Low levels of the arctan-regularized Coulomb potential, bounded by tangent power laws

In the continuum in three dimensions, H = −½∇² + V(r) in atomic units, with V(r) = −arctan(0.05r)/r. A level (n,ℓ) has n radial nodes and angular momentum ℓ. Bound (0,0), (0,1), (0,2), (1,1), (0,3), (2,0), (1,2), (2,1) and (3,0), with errors relative to each level's binding energy.

Bounds are rounded outwards (lower ones down, upper ones up). Errors and gaps come from the printed numbers.

Here V′ = arctan(0.05r)/r² − 20/(r(400 + r²)) is positive, and V″ = 80(200 + r²)/(r²(400 + r²)²) − 2 arctan(0.05r)/r³. If V is a convex function of h(r), each tangent c + a h lies below V and bounds every level from below, by min–max. Concavity gives upper bounds. Any contact radius t is valid. The tables round the best t, and give the tangent's a and c, the level in the potential a h, and the bound that results. Errors are measured from the middle of the node count's intervals, in the last table.

For h = −1/r, rV″ + 2V′ = 40r/(400 + r²)² is positive, so V is convex in h. Then a = arctan(0.05t) − 20t/(400 + t²) and c = −20/(400 + t²). The Coulomb levels give E ≥ c − 0.5a²/N², with N = n + ℓ + 1. This is best where t³V′ = t arctan(0.05t) − 20t²/(400 + t²) equals N².
level | N | t | a | c | level of a h | lower | error
(0,0) | 1 | 11.4 | 0.08785 | −0.03774 | −0.00386 | −0.0416 | 7.7%
(0,1) | 2 | 17.6 | 0.2257 | −0.02818 | −0.00637 | −0.0346 | 6.7%
(0,2) | 3 | 24 | 0.3843 | −0.02049 | −0.00820 | −0.0287 | 5.5%
(1,1) | 3 | 24 | 0.3843 | −0.02049 | −0.00820 | −0.0287 | 18%
(0,3) | 4 | 30 | 0.5213 | −0.01538 | −0.00849 | −0.0239 | 4.6%
(2,0) | 3 | 24 | 0.3843 | −0.02049 | −0.00820 | −0.0287 | 33%
(1,2) | 4 | 30 | 0.5213 | −0.01538 | −0.00849 | −0.0239 | 15%
(2,1) | 4 | 30 | 0.5213 | −0.01538 | −0.00849 | −0.0239 | 27%
(3,0) | 4 | 30 | 0.5213 | −0.01538 | −0.00849 | −0.0239 | 42%

For h = r², rV″ − V′ = 100(240 + r²)/(r(400 + r²)²) − 3 arctan(0.05r)/r² is negative, so V is concave in h. Then a = 0.5(arctan(0.05t)/t − 20/(400 + t²))/t² and c = 10/(400 + t²) − 1.5 arctan(0.05t)/t. The oscillator gives E ≤ c + M√(0.5a), with M = 4n + 2ℓ + 3. This is best where t³V′ = t arctan(0.05t) − 20t²/(400 + t²) equals 0.25M².
level | M | t | a | c | level of a h | upper | error
(0,0) | 3 | 14.6 | 0.000024799 | −0.048476 | 0.010564 | −0.03791 | 1.8%
(0,1) | 5 | 21 | 0.000016757 | −0.045951 | 0.014473 | −0.03147 | 2.9%
(0,2) | 7 | 27 | 0.00001156 | −0.04299 | 0.01683 | −0.0261 | 4.1%
(1,1) | 9 | 34 | 7.659×10⁻⁶ | −0.03941 | 0.01761 | −0.0218 | 10%
(0,3) | 9 | 34 | 7.659×10⁻⁶ | −0.03941 | 0.01761 | −0.0218 | 4.6%
(2,0) | 11 | 41 | 5.244×10⁻⁶ | −0.03606 | 0.01781 | −0.0182 | 15%
(1,2) | 11 | 41 | 5.244×10⁻⁶ | −0.03606 | 0.01781 | −0.0182 | 12%
(2,1) | 13 | 50 | 3.382×10⁻⁶ | −0.03226 | 0.01690 | −0.0153 | 18%
(3,0) | 15 | 60 | 2.197×10⁻⁶ | −0.02873 | 0.01572 | −0.0130 | 23%

A validated node count gives the true levels. They are shown with the gap between the best bounds above, the uncertified mean radius, and the local power 1 + rV″/V′ there:
level | E between | envelope gap | ⟨r⟩ | power
(0,0) | −0.038622 and −0.038621 | 9.6% | 14.2 | 1.18
(0,1) | −0.032424 and −0.032423 | 9.7% | 20.5 | 0.72
(0,2) | −0.02721 and −0.02720 | 9.6% | 26.9 | 0.36
(1,1) | −0.02426 and −0.02425 | 28% | 33.4 | 0.10
(0,3) | −0.02285 and −0.02284 | 9.2% | 33.7 | 0.09
(2,0) | −0.021502 and −0.021501 | 49% | 40.2 | −0.10
(1,2) | −0.020769 and −0.020768 | 27% | 40.7 | −0.11
(2,1) | −0.01877 and −0.01876 | 46% | 47.9 | −0.26
(3,0) | −0.01687 and −0.01686 | 65% | 55.6 | −0.38

Of the eight steps between these levels in order of energy, the envelopes prove (0,0) < (0,1) and (0,1) < (0,2). Convexity in −1/r itself (Baumgartner–Grosse–Martin) puts (1,1) above (0,2), (2,0) above (1,1), (1,2) above (0,3), (2,1) above (1,2) and (3,0) above (2,1), in fact by 0.0030, 0.0028, 0.0021, 0.0020 and 0.0019. Concavity in r² puts (1,1) below (0,3) and (2,0) below (1,2), in fact by 0.0014 and 0.00073.